The 1sσ level of NB¹¹⁺ at R = 0.15 bohr

An electron in ℝ³ has H = −½Δ − 7/r_A − 5/r_B in atomic units, with A and B fixed 0.15 apart. In ξ = (r_A+r_B)/0.15 and η = (r_B−r_A)/0.15, 1sσ has axial angular momentum m = 0, no node in ξ and no node in η. We enclose the 1sσ eigenvalue E.

Bounds are rounded outwards (lower ones down, upper ones up). Gaps and percentages come from the printed numbers, unless stated otherwise.

At R = 0 the level is the 1s state of charge 12, at −72. At large R, 1sσ becomes A's n = 1 parabolic state with n₁ = 0, n₂ = 0, at −49/2.

With E = −(800/9)p², 2r_Ar_B(H−E) splits into
X = −∂(ξ²−1)∂ + p²(ξ²−1) − 1.8ξ on ξ > 1 and Y = −∂(1−η²)∂ + p²(1−η²) − 0.3η on |η| < 1.
Let α be X's lowest eigenvalue, and β Y's lowest. Both grow with p, and they cancel at the p of 1sσ. So any p and λ with α ≥ λ ≥ −β prove E ≥ −(800/9)p², and the reverse inequalities prove the reverse.

For a lower bound take p = 0.785 and λ = −0.385, and put ν = 1.8/2p = 180/157 and x = 1.57(ξ−1). Expand in Laguerre functions, f = e^(−x/2) Σ cₖLₖ(x). X is the diagonal 3.14(k+1/2) − ν(ν−1) − 1.8, plus D†D with D = x d/dx + x/2 − 23/157. D†D is a sum of squares that link neighbouring k. Dropping the squares that reach k ≥ 2 can only lower X + 0.385. It leaves a diagonal tail ≥ 6.26 and this form, exact in the proof and rounded here:
−0.01296c₀² + 3.127c₁² + (0.1465c₀ + c₁)².
Gaussian elimination, here and below on the exact form, gives the pivots 0.00850 (c₀), 1.60 (c₁). Each negative one counts an eigenvalue under λ, and with no negative pivot, α ≥ −0.385.

On series Σ (2l+1)uₗPₗ(η) of Legendre polynomials, Y − 0.385 has the form Σ [(2l+1)(l²+l−0.685)uₗ² + 0.3(l+1)(uₗ−uₗ₊₁)² + 0.616225(l+1)(l+2)(uₗ−uₗ₊₂)²/(2l+3)]. Dropping the squares that reach l ≥ 4 leaves a tail ≥ 19.315 and this symmetric 4×4 band matrix:
l | diagonal | to l+1 | to l+2 | pivot
0 | 0.02582 | −0.3 | −0.4108 | 0.0258
1 | 5.584 | −0.6 | −0.7395 | 2.10
2 | 28.49 | −0.9 | – | 8.19
3 | 80.84 | – | – | 79.6
With no negative pivot, β ≥ 0.385 and E ≥ −(800/9)(0.785)² ≥ −54.78.

For an upper bound keep every square, but set the coefficients with k ≥ 2 or l ≥ 4 to zero, which can only raise α and β. At p = 0.78, λ = −0.39 and ν = 15/13, X + 0.39 gives
−0.02751c₀² + 3.092c₁² + (0.1538c₀ + c₁)² + (−0.8462c₁)²,
which is about −0.0039 at (c₀, c₁) = (1, 0), so α < −0.39. Y − 0.39 gives Σ [(2l+1)(l²+l−0.69)uₗ² + 0.3(l+1)(uₗ−uₗ₊₁)² + 0.6084(l+1)(l+2)(uₗ−uₗ₊₂)²/(2l+3)], which is about −0.046 at (u₀, u₁, u₂, u₃) = (16, 1, 0, 0). So β < 0.39 and E < −54.08.

Keeping N Laguerre and L Legendre terms, and tuning p, gives these bounds on E. The spreads are the distances between the two bounds on α, and on β, at the true p.
N | L | α spread | β spread | lower | upper | gap/(−E) | time
0 | 0 | – | – | −89.6 | none | – | 5 ms
2 | 2 | 0.0008 | 0.4 | −72.9 | −54.3 | 34% | 7 ms
2 | 4 | 0.0008 | 0.0002 | −54.593 | −54.560 | 0.060% | 5 ms
3 | 6 | 7×10⁻⁵ | 1×10⁻⁸ | −54.5690 | −54.5667 | 0.0042% | 7 ms
4 | 6 | 1×10⁻⁵ | 1×10⁻⁸ | −54.56765 | −54.56732 | 0.00060% | 7 ms
5 | 6 | 2×10⁻⁶ | 1×10⁻⁸ | −54.567472 | −54.567415 | 0.00010% | 7 ms
6 | 6 | 4×10⁻⁷ | 1×10⁻⁸ | −54.567444 | −54.567430 | 2.6×10⁻⁵% | 7 ms
8 | 6 | 3×10⁻⁸ | 1×10⁻⁸ | −54.5674363 | −54.5674350 | 2.4×10⁻⁶% | 6 ms
The first row, with no squares, solves 2p + 0.9/p − 0.81/p² = 2.1. With long cuts but one whole group of squares omitted, the bound is −72.8 without p²(1−η²) (33% too low), −63.8 without 0.3(1−η) (17% too low) and −55.07 without D†D (0.92% too low).

Uncertified, the eigenfunctions of X and Y for 1sσ have ⟨ξ⟩ = 1.680, ⟨ξ²⟩ = 3.276, ⟨η⟩ = 0.113 and ⟨η²⟩ = 0.356. So ⟨1/r_A⟩ = (40/3)(1.680 + 0.113)/(3.276 − 0.356) = 8.19, ⟨1/r_B⟩ = (40/3)(1.680 − 0.113)/(3.276 − 0.356) = 7.16. Their unrounded values give ⟨−½Δ⟩ = 38.5 and, by the virial theorem, dE/dR = 107.

Changing the number of ξ nodes from 0, cuts that reach a gap of 0.01% before rounding give:
level | ξ, η nodes | p | N | L | E
1sσ | 0, 0 | 0.78 | 3 | 5 | [−54.569, −54.566]
2sσ | 1, 0 | 0.42 | 5 | 4 | [−15.583, −15.581]
3sσ | 2, 0 | 0.29 | 7 | 3 | [−7.2583, −7.2575]
4sσ | 3, 0 | 0.22 | 17 | 3 | [−4.1813, −4.1811]
5sσ | 4, 0 | 0.17 | 33 | 3 | [−2.7151, −2.7149]
Written as −144/(2(n−δ)²), their midpoints have the quantum defects δ ≈ −0.149, −0.150, −0.150, −0.150 and −0.150.